The anatomy of a DQG certificate for triplet BSi⁻, (8e, 8o)

The bond length is set to 1.86 Å. H is the Coulomb Hamiltonian of 8 electrons in the 8 natural orbitals of a ³B₁ CASSCF/cc-pVDZ solution, with 6 inner orbitals (4 a₁, 1 b₁, 1 b₂) kept full. This finite model is defined by its integrals in double precision, and its lower bounds say nothing about the continuum.

Orbitals (C2v labels; main atomic weights):
1 (a₁): σ; Si 3s 61%, B 2s 26%
2 (a₁): σ; Si 3p 46%, B 2s 31%
3 (b₂): π; Si 3p 58%, B 2p 41%
4 (a₁): σ; B 2p 61%, B 2s 22%
5 (b₁): π; Si 3p 54%, B 2p 45%
6 (b₂): π*; B 2p 57%, Si 3p 42%
7 (b₁): π*; B 2p 52%, Si 3p 45%
8 (a₁): σ*; Si 3p 37%, B 2p 23%, B 2s 19%

The determinant Φ with occupations |22211000⟩ and unpaired spins up lies at −313.4574 hartree. E is H's lowest triplet eigenvalue, in millihartree (mEh) from there, and −E will be called the correlation energy. Which spin and symmetry blocks of the D, Q and G conditions carry the lower bound, and which squares hold its slack?

Energy bounds are rounded outwards (lower ones down, upper ones up). The gaps and percentages that follow come from the printed numbers, except the channels' shares in Φ and Ψ, which are rounded to add up to 100%.

⟨H⟩ is linear in the one- and two-electron density matrices (the moments), so its minimum under conditions that every state obeys is a lower bound, here certified in interval arithmetic. The minimizing moments are called the optimum. With annihilators a, occupations n = a†a and their total N, ⟨B†B⟩ ≥ 0 for any linear combination B of monomials aa (D), a†a† (Q) or a†a (G). For aaa (T1) or a†aa (T2), the three-electron terms cancel in ⟨B†B + BB†⟩ ≥ 0. T2′ is ⟨B†B + CC†⟩ ≥ 0, where C is of type a†aa and B adds single annihilators to it. The moments are averaged over the triplet (Φ's and Ψ's below, too), and obey the sum rules ⟨S²⟩ = 2 and ⟨X(N − 8)⟩ = 0 for X = 1 or a†a. So the 8 electrons form 9 singlet and 19 triplet pairs, as do the 8 holes. The singlet operators are P(p,q) = (a_p↑a_q↓ + a_q↑a_p↓)/√2, P(p,p) = a_p↑a_p↓ and C(p,q) = (a†_p↑a_q↑ + a†_p↓a_q↓)/√2, and the triplets are represented by R(p,q) = a_p↑a_q↑ and M(p,q) = a†_p↑a_q↓. Each condition thus splits into a singlet and a triplet channel, which are matrices with a row for each operator.

Full CI (592 ³B₁ functions) gives a state Ψ with the leading weights |22211000⟩ 0.887, |22011200⟩ 0.023, |22110110⟩ 0.014, |21121100⟩ 0.0099, |21220010⟩ 0.0095, |22111100⟩ 0.0091 and occupations 1.981, 1.933, 1.903, 1.014, 0.978, 0.106, 0.058, 0.028. Another triplet lies only about 2.3 mEh higher, so an optimum may resemble a mixture of states more than Ψ. Ψ proves E ≤ −79.13 and is numerically exact, so a lower bound's gap to that is its own slack. DQG gives E ≥ −130.0 in 0.2 s, a gap of 50.87 mEh, or 64% of the correlation energy.

The multipliers found write H − L = Σ w B†B, with L the bound and w ≥ 0 in mEh, up to the sum rules and the spin average. So in Φ the squares add up to −L = 130 mEh. These are the largest, with the leading terms of each normalized B (all such details are uncertified).
block | terms of B that annihilate Φ | its other terms | w | ⟨B†B⟩ in Φ | product
G singlet A₁ | 0.39 C(3,6) − 0.39 C(5,7) + 0.38 C(1,2) + … | −0.24 C(4,4) − 0.21 C(7,5) + 0.20 C(6,3) + 0.14 C(4,2) + 0.09 C(8,4) + … | 748 | 0.084 | 62.8
D singlet A₁ | 0.61 P(7,7) + 0.58 P(6,6) + 0.38 P(8,8) + … | 0.18 P(2,2) + 0.11 P(3,3) + 0.08 P(1,4) − 0.08 P(2,4) + 0.08 P(1,1) | 165 | 0.055 | 9.08
Q singlet A₁ | 0.66 P†(1,2) + 0.50 P†(1,1) + 0.37 P†(2,2) + … | −0.16 P†(5,7) + 0.10 P†(7,7) + 0.09 P†(4,8) + 0.07 P†(6,6) + 0.07 P†(8,8) | 251 | 0.035 | 8.79
G singlet B₁ | 0.61 C(1,5) − 0.60 C(2,7) + 0.29 C(8,7) + … | 0.15 C(5,1) − 0.13 C(7,2) + 0.04 C(7,4) − 0.03 C(5,2) + … | 210 | 0.029 | 6.09
That is 67% of the sum.

In Ψ they add up to the gap, and the bound would be exact if every B annihilated Ψ. These are the largest there.
block | terms of B that annihilate Φ | its other terms | w | ⟨B†B⟩ in Ψ | product
G singlet A₁ | 0.39 C(3,6) − 0.39 C(5,7) + 0.38 C(1,2) + … | −0.24 C(4,4) − 0.21 C(7,5) + 0.20 C(6,3) + 0.14 C(4,2) + 0.09 C(8,4) + … | 748 | 0.0089 | 6.66
G singlet A₂ | 0.73 C(6,7) − 0.59 C(7,6) − 0.26 C(3,5) + … | 0.20 C(5,3) + … | 78.4 | 0.038 | 2.98
G singlet B₂ | 0.58 C(1,3) + 0.56 C(2,6) − 0.35 C(6,8) + … | 0.11 C(6,2) + 0.08 C(4,3) − 0.04 C(6,4) − 0.04 C(8,3) + 0.02 C(6,1) | 231 | 0.013 | 3.00
G triplet A₁ | 0.69 M(1,8) − 0.63 M(1,2) − 0.20 M(2,4) + … | −0.08 M(7,5) + 0.07 M(6,3) − 0.05 M(8,1) + 0.04 M(5,5) + 0.04 M(8,4) + … | 335 | 0.0074 | 2.48
That is 30% of the sum.

Each channel's share of those two sums, over all its squares before rounding, and the bound without it:
channel | rows | in Φ | in Ψ | E ≥ without it | factor on the gap
D singlet | 36 | 14% | 12% | −139.9 | ×1.19
D triplet | 28 | < 1% | 3% | −131.1 | ×1.02
Q singlet | 36 | 14% | 17% | −158.5 | ×1.56
Q triplet | 28 | < 1% | < 1% | −130.0 | ×1.00
G singlet | 64 | 65% | 49% | −1021 | ×18.5
G triplet | 64 | 7% | 19% | −144.6 | ×1.29

Without the G singlet, the optimum violates G, for example on orbitals 3, 5 [π] and 6, 7 [π*]. Take B₁ = a†₆↑a₃↑, B₂ = a†₅↑a₇↑ and B₃ = a†₅↓a₇↓.
rounded mean of | Ψ | optimum
B₁†B₁ = n₃↑(1−n₆↑) = n₃↑ − n₃↑n₆↑ | 0.941 | 0.534
B₂†B₂ = (1−n₅↑)n₇↑ = n₇↑ − n₅↑n₇↑ | 0.020 | 0.205
B₃†B₃ = (1−n₅↓)n₇↓ = n₇↓ − n₅↓n₇↓ | 0.020 | 0.205
B₁†B₂ = a†₃↑a₆↑a†₅↑a₇↑ = a†₃↑a†₅↑a₇↑a₆↑ | 0.030 | 0.382
B₁†B₃ = a†₃↑a₆↑a†₅↓a₇↓ = a†₃↑a†₅↓a₇↓a₆↑ | 0.048 | 0.384
B₂†B₃ = a†₇↑a₅↑a†₅↓a₇↓ = −a†₅↓a†₇↑a₇↓a₅↑ | 0.000 | −0.063
For B = B₁ − B₂ − B₃, the last column gives ⟨B†B⟩ = 0.534 + 0.205 + 0.205 − 2×0.382 − 2×0.384 − 2×0.063 = −0.714, against 0.825 in Ψ.

Without the Q singlet, the optimum violates Q, for example on orbital 5 [π]. For B = a†₅↑a†₅↓, B†B = (1−n₅↑)(1−n₅↓) = 1 − n₅↑ − n₅↓ + n₅↑n₅↓ has the mean 0.032 in Ψ, but −0.091 in that optimum.

Without the G triplet, the optimum violates G, for example on orbitals 1, 2 [σ]. For B = a†₁↑a₂↓, B†B = (1−n₁↑)n₂↓ = n₂↓ − n₁↑n₂↓ has the mean 0.006 in Ψ, but −0.016 in that optimum.

Without the D singlet, the optimum violates D, for example on orbitals 4 [σ], 5 [π] and 7 [π*]. Take B₁ = a₅↓a₅↑, B₂ = a₇↓a₇↑ and B₃ = a₄↓a₄↑.
rounded mean of | Ψ | optimum
B₁†B₁ = n₅↑n₅↓ | 0.010 | 0.464
B₂†B₂ = n₇↑n₇↓ | 0.008 | 0.039
B₃†B₃ = n₄↑n₄↓ | 0.023 | 0.031
B₁†B₂ = a†₅↑a†₅↓a₇↓a₇↑ | 0.000 | −0.147
B₁†B₃ = a†₅↑a†₅↓a₄↓a₄↑ | −0.006 | 0.010
B₂†B₃ = a†₇↑a†₇↓a₄↓a₄↑ | 0.000 | −0.042
For B = B₁ + 3B₂ + 2B₃, the last column gives ⟨B†B⟩ = 0.464 + 9×0.039 + 4×0.031 − 6×0.147 + 4×0.010 − 12×0.042 = −0.407, against 0.150 in Ψ.

Dropping a single symmetry block of G gives these lower bounds, and factors on the gap.
symmetry | rows | singlet | triplet
A₁ | 24 | −1008 (×18.3) | −142.8 (×1.25)
A₂ | 8 | −132.7 (×1.05) | −130.0 (×1.00)
B₁ | 16 | −144.3 (×1.28) | −130.7 (×1.01)
B₂ | 16 | −144.1 (×1.28) | −130.7 (×1.01)

Adding three-index channels to DQG, one at a time:
added | rows | E ≥ | gap closed | seconds
T1 doublet | 168 | −107.6 | 44% | 0.2
T1 quartet | 56 | −126.4 | 7.1% | 0.1
T2′ doublet | 520 | −86.45 | 86% | 2.4
T2′ quartet | 224 | −117.8 | 24% | 0.3
all four | 968 | −85.25 | 88% | 1.7